A quantum dot of 14 unit cubes in three layers

Layer 1:
· · A ·
· B C ·
D E F ·

Layer 2:
· · G ·
· H I ·
· J K ·

Layer 3:
· · · ·
· · L M
· · N ·

Layers are stacked along z, with x to the right and y up the page. Bound the lowest eigenvalue λ of the continuum −∇² in the union of A to N, with ψ = 0 on its surface. Then bound the probabilities of some well-occupied cubes.

Bounds, including those on probabilities, are rounded outwards (lower ones down, upper ones up). Gaps and the probabilities' ranges come from the printed bounds.

Enlarging the dot lowers λ, so the enclosing 4×3×3 box gives λ ≥ π²(1/16 + 1/9 + 1/9) ≥ 2.810. The ball of the same volume 14, with a radius just under 1.4952, lies lower too (Faber–Krahn), so λ ≥ π²/1.4952² ≥ 4.414. Along a wall-to-wall chord of length ℓ, the kinetic energy is at least π²/ℓ² per unit probability. Summed over the axis-parallel chords through a point, 1/ℓ² is 1/9 + 1/9 + 1/9 = 1/3 in F; 1/9 + 1/9 + 1/4 = 17/36 in C, I and K; 1/9 + 1/4 + 1/4 = 11/18 in E and L; 1/4 + 1/4 + 1/4 = 3/4 in B, H and J; 1/9 + 1/4 + 1 = 49/36 in A, G and N; 1/9 + 1 + 1 = 19/9 in D; and no less in M. So λ ≥ π²/3 ≥ 3.289.

A plane section, which costs at least its own lowest level (certified separately), can replace two of the chords. Each cube then pays for its section and for the chord normal to it.

normal | sections and their lower bounds | a cheapest cube | λ ≥
x | ACFGIKLN 2.72; BEHJ 4.93; D, M 19.73 | F: 2.72 + π²/9 | 3.81
y | DEFJKN 4.48; BCHILM 4.66; AG 12.33 | F: 4.48 + π²/9 | 5.57
z | ABCDEF 4.48; GHIJK 4.69; LMN 9.58 | C: 4.48 + π²/9 | 5.57

The inscribed 2×2×2 box BCEFHIJK gives λ ≤ 3π²/4 ≤ 7.403. A better trial state mixes the normalized ground states of four boxes, each extended by zero: u₁ on BCEFHIJK (2×2×2, level 7.403), u₂ on ACFGIK (1×3×2, level 13.44), u₃ on CFIKLN (1×2×3, level 13.44) and u₄ on DEF (3×1×1, level 20.84). Where they overlap, (∫uᵢuⱼ, ∫∇uᵢ·∇uⱼ) is (0.486, 2.94) for u₁u₂ and u₁u₃; (0.291, 1.77) for u₁u₄; (0.656, 7.92) for u₂u₃; (0.0769, 0.359) for u₂u₄ and u₃u₄. These are rounded to the safe side, and ψ = 50u₁ + 3u₂ + 3u₃ + u₄ has ∫ψ² ≥ 2852.4308 and ∫|∇ψ|² ≤ 20858.128, so λ ≤ 7.313.

Hersch's method gives each shared face its own number p, and adds p∫ψ² over that face to the energy on one side and −p∫ψ² on the other, which changes nothing in total. Each cube then separates into intervals with these Robin coefficients at their ends (∞ at walls), and λ is at least the lowest cube's level. The table gives each interval's two coefficients and its ground state, with rounded constants and coordinates measured within the cube, and adds up the exact levels, each rounded down.

cube | x ends: ground state | y | z | level ≥
A | (∞, ∞): sin(πx) | (−2.3, ∞): sinh(2.25(1−y)) | (∞, −0.3): sin(1.35z) | 9.86 − 5.06 + 1.82 = 6.62
B | (∞, −0.3): sin(1.35x) | (0, ∞): cos(πy/2) | (∞, −0.1): sin(1.50z) | 1.82 + 2.46 + 2.26 = 6.54
C | (0.3, ∞): sin(1.74(1−x)) | (0.2, 2.3): sin(1.24(1−y) + 0.49) | (∞, −0.2): sin(1.43z) | 3.03 + 1.53 + 2.05 = 6.61
D | (∞, −3.6): sinh(3.59x) | (∞, ∞): sin(πy) | (∞, ∞): sin(πz) | −12.93 + 9.86 + 9.86 = 6.79
E | (3.6, 0): cos(1.24(1−x)) | (∞, 0): sin(πy/2) | (∞, 0): sin(πz/2) | 1.53 + 2.46 + 2.46 = 6.45
F | (0, ∞): cos(πx/2) | (∞, −0.2): sin(1.43y) | (∞, −0.2): sin(1.43z) | 2.46 + 2.05 + 2.05 = 6.56
G | (∞, ∞): sin(πx) | (−2.5, ∞): sinh(2.46(1−y)) | (0.3, ∞): sin(1.74(1−z)) | 9.86 − 6.08 + 3.03 = 6.81
H | (∞, −0.6): sin(1.05x) | (0.1, ∞): sin(1.63(1−y)) | (0.1, ∞): sin(1.63(1−z)) | 1.10 + 2.66 + 2.66 = 6.42
I | (0.6, ∞): sin(1.88(1−x)) | (0.2, 2.5): sin(1.26(1−y) + 0.47) | (0.2, 1.9): sin(1.18(1−z) + 0.56) | 3.53 + 1.58 + 1.39 = 6.50
J | (∞, −0.3): sin(1.35x) | (∞, −0.1): sin(1.50y) | (0, ∞): cos(πz/2) | 1.82 + 2.26 + 2.46 = 6.54
K | (0.3, ∞): sin(1.74(1−x)) | (∞, −0.2): sin(1.43y) | (0.2, 2.1): sin(1.21(1−z) + 0.52) | 3.03 + 2.05 + 1.46 = 6.54
L | (∞, 3.6): sin(2.53x) | (0.7, ∞): sin(1.92(1−y)) | (−1.9, ∞): sinh(1.80(1−z)) | 6.39 + 3.68 − 3.24 = 6.83
M | (−3.6, ∞): sinh(3.59(1−x)) | (∞, ∞): sin(πy) | (∞, ∞): sin(πz) | −12.93 + 9.86 + 9.86 = 6.79
N | (∞, ∞): sin(πx) | (∞, −0.7): sin(0.921y) | (−2.1, ∞): sinh(2.03(1−z)) | 9.86 + 0.84 − 4.12 = 6.58

Hence λ ≥ 6.42, set by H, which beats the planes' 5.57. Subdividing tightens this. Each row below uses the optimal p on its grid for the lower bound, and Rayleigh–Ritz with piecewise triquadratic functions for the upper one. Graded parts grow as 1:3:5 from both ends.

parts per side | numbers p | functions | lower | upper | gap/upper | time
1 | 20 | 43 | 6.54 | 7.00 | 6.6% | 20 ms
2 equal | 248 | 583 | 6.68 | 6.91 | 3.3% | 50 ms
4 equal | 2336 | 5839 | 6.77 | 6.89 | 1.7% | 0.7 s
4 graded | 2336 | 5839 | 6.805 | 6.876 | 1.0% | 0.7 s
6 graded | 8280 | 21143 | 6.836 | 6.872 | 0.52% | 6.3 s

Add a potential ±v where the ground state has probability P. As a trial state it gives λ(±v) ≤ λ ± vP, so with λ ≤ 6.872, Hersch's lower bounds on λ(+v) and λ(−v) confine P.

place | v | λ(+v) ≥ | λ(−v) ≥ | proved range of P | best trial state
I | 2 | 7.122 | 6.388 | 12.5% to 24.2% | 17.6%
K | 2 | 7.039 | 6.502 | 8.3% to 18.5% | 13.3%
C | 2 | 7.037 | 6.504 | 8.2% to 18.4% | 13.2%